Ground-state bootstrap of three planar rotors with ferromagnetic coupling

The angles φⱼ have period 2π, and nⱼ = −i ∂/∂φⱼ has no cut-off. H = n₁² + n₂² + n₃² + V, with
  V = −6 cos φ₁ − 6 cos φ₂ − 6 cos φ₃ − 2 cos(φ₁ − φ₃) − 2 cos(φ₁ − φ₂) − 2 cos(φ₂ − φ₃).
Bound the ground energy E₀ on both sides.

Bounds, including derived ones, are rounded outwards (lower ones down, upper ones up). Gaps and growth factors come from the printed numbers.

The ground state is invariant under (φ₁, φ₂, φ₃) → (−φ₁, −φ₂, −φ₃), (φ₂, φ₃) → (φ₃, φ₂) and (φ₁, φ₂) → (φ₂, φ₁). For an angle θ, write i[H, θ] = 2κm with [θ, m] = i, and V′ = i[m, V]. The stationarity of m sin tθ is the recursion 2κt⟨m cos tθ m⟩ = ⟨V′ sin tθ⟩ − ½κt³⟨cos tθ⟩. For instance, at t = 1:
  θ = φ₁: κ = 1, m = n₁, V′ = 6 sin φ₁ + 2 sin(φ₁ − φ₃) + 2 sin(φ₁ − φ₂)
    ⟨m cos θ m⟩ = 1.5 − 0.25⟨cos φ₁⟩ + 0.5⟨cos φ₂⟩ + 0.5⟨cos φ₃⟩ − 1.5⟨cos 2φ₁⟩ − 0.5⟨cos(2φ₁ − φ₃)⟩ − 0.5⟨cos(2φ₁ − φ₂)⟩
  θ = φ₁ − φ₃: κ = 2, m = 0.5n₁ − 0.5n₃, V′ = 3 sin φ₁ − 3 sin φ₃ + 2 sin(φ₁ − φ₃) + sin(φ₁ − φ₂) + sin(φ₂ − φ₃)
    ⟨m cos θ m⟩ = 0.25 + 0.375⟨cos φ₁⟩ + 0.375⟨cos φ₃⟩ − 0.25⟨cos(φ₁ − φ₃)⟩ + 0.125⟨cos(φ₁ − φ₂)⟩ + 0.125⟨cos(φ₂ − φ₃)⟩ − 0.375⟨cos(2φ₁ − φ₃)⟩ − 0.375⟨cos(φ₁ − 2φ₃)⟩ − 0.25⟨cos(2φ₁ − 2φ₃)⟩ − 0.125⟨cos(2φ₁ − φ₂ − φ₃)⟩ − 0.125⟨cos(φ₁ + φ₂ − 2φ₃)⟩

For a real periodic F, H is the local energy ε = (H exp F)/exp F plus a positive form in the operators ∂ⱼ − ∂ⱼF. Take
  F = 1.6 cos φ₁ + 1.6 cos φ₂ + 1.6 cos φ₃ + 0.2 cos(φ₁ − φ₃) + 0.2 cos(φ₁ − φ₂) + 0.2 cos(φ₂ − φ₃)
  ∂₁F = −1.6 sin φ₁ − 0.2 sin(φ₁ − φ₃) − 0.2 sin(φ₁ − φ₂)
  ∂₂F = −1.6 sin φ₂ + 0.2 sin(φ₁ − φ₂) − 0.2 sin(φ₂ − φ₃)
  ∂₃F = −1.6 sin φ₃ + 0.2 sin(φ₁ − φ₃) + 0.2 sin(φ₂ − φ₃)
  ε = −3.96 − 5.04 cos φ₁ − 5.04 cos φ₂ − 5.04 cos φ₃ + 1.28 cos 2φ₁ − 1.64 cos(φ₁ − φ₃) − 1.64 cos(φ₁ − φ₂) + 1.28 cos 2φ₂ − 1.64 cos(φ₂ − φ₃) + 1.28 cos 2φ₃ + 0.32 cos(2φ₁ − φ₃) + 0.32 cos(2φ₁ − φ₂) + 0.32 cos(φ₁ − 2φ₃) + 0.32 cos(φ₁ − 2φ₂) + 0.32 cos(2φ₂ − φ₃) + 0.32 cos(φ₂ − 2φ₃) + 0.04 cos(2φ₁ − 2φ₃) + 0.04 cos(2φ₁ − φ₂ − φ₃) + 0.04 cos(2φ₁ − 2φ₂) + 0.04 cos(φ₁ + φ₂ − 2φ₃) + 0.04 cos(φ₁ − 2φ₂ + φ₃) + 0.04 cos(2φ₂ − 2φ₃)
A sum of squares proves ε ≥ −18.16, so E₀ ≥ −18.16.

At level L, an operator O combines products of up to L of V's exponentials, and of up to L − 1 with one nⱼ. Every state has ⟨O†O⟩ ≥ 0, and the ground state is stationary and has ⟨O†[H, O]⟩ ≥ 0 too. The least and greatest ⟨H⟩ that they allow bound E₀, by exactly checked semidefinite duals. The gap is from the lower bound to the best trial energy, relative to the zero-point energy, E₀ − min V ≈ 6.38.

L | operators | lower, from ⟨O†O⟩ alone | lower | upper | gap | seconds
1 | 16 | −17.99 | −17.95 | none | 0.051 | 0.1
2 | 94 | −17.6330 | −17.6253 | −16.90 | 2.5×10⁻⁴ | 2

Trial states give E₀ ≤ −17.561 (a product state) and E₀ ≤ −17.6237 (all |nⱼ| ≤ 9). With constraints left out at level 2:

restriction | lower | distance from the best trial energy grows by
no exponential multiplies an nⱼ | −17.669 | ×28
only multiples of one term's angle | −17.6257 | ×1.3
⟨O†[H, O]⟩ ≥ 0 only at level 1, stationarity kept | −17.6328 | ×5.7
no product of two exponentials | −17.638 | ×8.9
no new operator uses φ₁ − φ₃, φ₁ − φ₂ or φ₂ − φ₃ | −17.6259 | ×1.4

The constraints bound other means too. The last two columns are uncertified.

mean of | certified at level 2, with ⟨H⟩ ≤ the trial energy | an optimum of ⟨O†O⟩ ≥ 0 at level 1 | product state
cos(φ₁ − φ₂) | [0.80036, 0.80070] | 0.80 | 0.78
cos φ₁ | [0.88199, 0.88220] | 0.88 | 0.89
n₁² | [1.0181, 1.0198] | 0.90 | 1.03
n₁n₂ | [−0.10332, −0.10281] | −0.092 | 0 within 10⁻⁴

O = −sin φ₁ − sin φ₂ − sin φ₃ has zero mean, ⟨O[H, O]⟩ ≤ 2.41 and ⟨O²⟩ ≥ 0.721, so E₁ − E₀ ≤ 3.343 (diagonalization gives 3.248). The harmonic approximation min V + ½Σω, with min V ≈ −24 and ω ≈ 3.46, 4.90, 4.90, gives −17.37, which is provably too high.